Bound states of a network with nine attractive vertices and four leads

The wires are AB, BC, BD, BE, DF of length 1; CE, FJ of length 2; DG, FH, GJ, HI, IL, JK of length 3. Half-infinite leads start at D, F, H and L. A continuous ψ has the energy ∫ψ′² + Σαψ(vertex)², with α = −2 at A, C, D, E, G, I, J, K and L; α = 0 at B, F and H. Count the levels λ = −κ² below the continuum, and bound them.

Bounds on λ and κ are rounded outwards (lower ones down, upper ones up), and for the supersolution κ coth κℓ is rounded down and κ/sinh κℓ up. Percentages and factors come from the printed bounds, and are rounded up.

For given vertex values, named after the vertices, the least energy is approached with ψ linear on the wires and nearly constant on the leads:

−A² + 4B² − C²/2 + D²/3 − E²/2 + 11F²/6 − 4G²/3 + 2H²/3 − 4I²/3 − 5J²/6 − 5K²/3 − 5L²/3 − 2AB − 2BC − 2BD − 2BE − CE − 2DF − 2DG/3 − 2FH/3 − FJ − 2GJ/3 − 2HI/3 − 2IL/3 − 2JK/3
= −(A + B)² − (5/3)(K + J/5)² − (5/3)(L + I/5)² − (19/15)(I + 5H/19)² + (43/57)(H − 19F/43)² − (1/2)(C + 2B + E)² + 7(B − D/7)² + (4/21)(D − 21F/4 − 7G/4)² − (613/172)(F + 301G/613 + 86J/613)² − (3889/3678)(G + 323J/3889)² − (13402/19445)J².

With eight negative squares, there are exactly eight negative levels. Only eleven squares appear, so there is also a bounded solution at exactly zero energy.

Cutting every wire at its midpoint lowers all levels, and forcing ψ = 0 at a vertex's neighbours raises the lowest. Either way, each attractive vertex is left at the centre of a star, whose κ solves one equation.

vertex | cut star | pinned star
A | κ[tanh(κ/2)] = 2, κ ≤ 2.4 | κ[coth(κ)] = 2, κ ≥ 1.91
C, E | κ[tanh(κ/2) + tanh(κ)] = 2, κ ≤ 1.362 | κ[coth(κ) + coth(2κ)] = 2, κ ≥ 0.742
D | κ[1 + 2 tanh(κ/2) + tanh(3κ/2)] = 2, κ ≤ 0.78 | unbound: Σ1/ℓ = 7/3 ≥ 2
G, I | κ[2 tanh(3κ/2)] = 2, κ ≤ 1.082 | κ[2 coth(3κ)] = 2, κ ≥ 0.994
J | κ[tanh(κ) + 2 tanh(3κ/2)] = 2, κ ≤ 0.839 | κ[coth(2κ) + 2 coth(3κ)] = 2, κ ≥ 0.605
K | κ[tanh(3κ/2)] = 2, κ ≤ 2.01 | κ[coth(3κ)] = 2, κ ≥ 1.99
L | κ[1 + tanh(3κ/2)] = 2, κ ≤ 1.044 | κ[1 + coth(3κ)] = 2, κ ≥ 0.997

So −5.76 ≤ λ₁ ≤ −3.96.

For given vertex values, the least energy plus κ²∫ψ² is a quadratic form. Its matrix Q has the diagonal α + κ×(leads) + Σκ coth κℓ and the off-diagonals −κ/sinh κℓ. At κ = 2.01, (κ coth κℓ, κ/sinh κℓ) is (2.083, 0.549) for ℓ = 1; (2.011, 0.073) for ℓ = 2; (2.010, 0.010) for ℓ = 3. Rounded down and applied to (7, 1, 1, 1, 1, 1, 1, 1, 1, 1, 20, 1), Q gives

A: 0.083×7 − 0.549×1 = 0.032
B: 8.332×1 − 0.549×(7 + 1 + 1 + 1) = 2.842
C: 2.094×1 − 0.549×1 − 0.073×1 = 1.472
D: 6.186×1 − 0.549×(1 + 1) − 0.010×1 = 5.078
E: 2.094×1 − 0.549×1 − 0.073×1 = 1.472
F: 8.114×1 − 0.549×1 − 0.010×1 − 0.073×1 = 7.482
G: 2.020×1 − 0.010×(1 + 1) = 2
H: 6.030×1 − 0.010×(1 + 1) = 6.01
I: 2.020×1 − 0.010×(1 + 1) = 2
J: 4.031×1 − 0.073×1 − 0.010×(1 + 20) = 3.748
K: 0.010×20 − 0.010×1 = 0.19
L: 2.020×1 − 0.010×1 = 2.01

Such a positive vector with no negative row (a supersolution) makes Q positive semidefinite, so λ₁ ≥ −4.0401. In general Q has one negative pivot for each level below −κ². Take the pivots from A to L.

At κ = 2.001 they are 0.076, 4.28, 2.01, 6.08, 2.00, 8.03, 2.00, 6.00, 2.00, 4.00, 0.0010, 2.00, and at 1.999 the negative one is K's −0.0010, so −4.0041 ≤ λ₁ ≤ −3.9960.
At κ = 1.962 they are 0.041, 0.461, 1.32, 4.96, 0.636, 7.84, 1.92, 5.89, 1.92, 3.89, −0.038, 1.92, and at 1.961 the negative ones are E's −2.9 and K's −0.039, so −3.8495 ≤ λ₂ ≤ −3.8455.
At κ = 1.081 they are −0.638, 6.53, 0.367, 2.75, 0.0031, 3.11, 0.145, 3.25, 0.166, 1.19, −0.922, 0.122, and at 1.08 the negative ones are A's −0.64, E's −0.0011 and K's −0.92, so −1.1686 ≤ λ₃ ≤ −1.1664.
At κ = 1.044 they are −0.661, 6.42, 0.306, 2.62, −0.169, 4.28, 0.093, 3.14, 0.093, 1.06, −0.960, 0.0027, and at 1.043 the negative ones are A's −0.66, E's −0.17, K's −0.96 and L's −0.0016, so −1.0900 ≤ λ₄ ≤ −1.0878.
At κ = 1.002 they are −0.686, 6.31, 0.239, 2.47, −0.434, 4.09, 0.0099, 3.01, 0.011, −0.0032, 2.12, −0.930, and at 1.001 the negative ones are A's −0.69, E's −0.44, J's −0.27, K's −0.96 and L's −1.1, so −1.0041 ≤ λ₅ ≤ −1.0020.
At κ = 0.94 they are −0.721, 6.16, 0.141, 2.22, −1.19, 3.84, −0.112, 2.83, −0.111, 0.975, −1.07, 0.00058, and at 0.939 the negative ones are A's −0.72, E's −1.2, G's −0.11, I's −0.11, K's −1.1 and L's −0.0029, so −0.8836 ≤ λ₆ ≤ −0.8817.
At κ = 0.593 they are −0.885, 5.46, −0.333, 1.37, 0.606, 2.39, −0.785, 1.83, −0.768, −0.029, 0.084, −0.724, and at 0.592 the negative ones are A's −0.89, C's −0.33, G's −0.79, I's −0.77, J's −0.032, K's −0.027 and L's −0.72, so −0.3517 ≤ λ₇ ≤ −0.3504.
At κ = 0.159 they are −0.992, 5.03, −0.672, 0.395, 0.034, −0.474, −0.156, 3.03, −1.32, −0.029, 1.88, −1.50, and at 0.158 the negative ones are A's −0.99, C's −0.67, F's −0.49, G's −0.18, I's −1.3, J's −0.068, K's −0.13 and L's −0.88, so −0.02529 ≤ λ₈ ≤ −0.02496.

Against those upper bounds, κ² of the deepest cut stars overstates the binding energies by at most 45%, 5.1%, 60%, 71%, 17%, 33%, a factor of 3.2 and a factor of 29, and the supersolution, with κ set just above the numerical ground state's, overstates the first by at most 1.2%.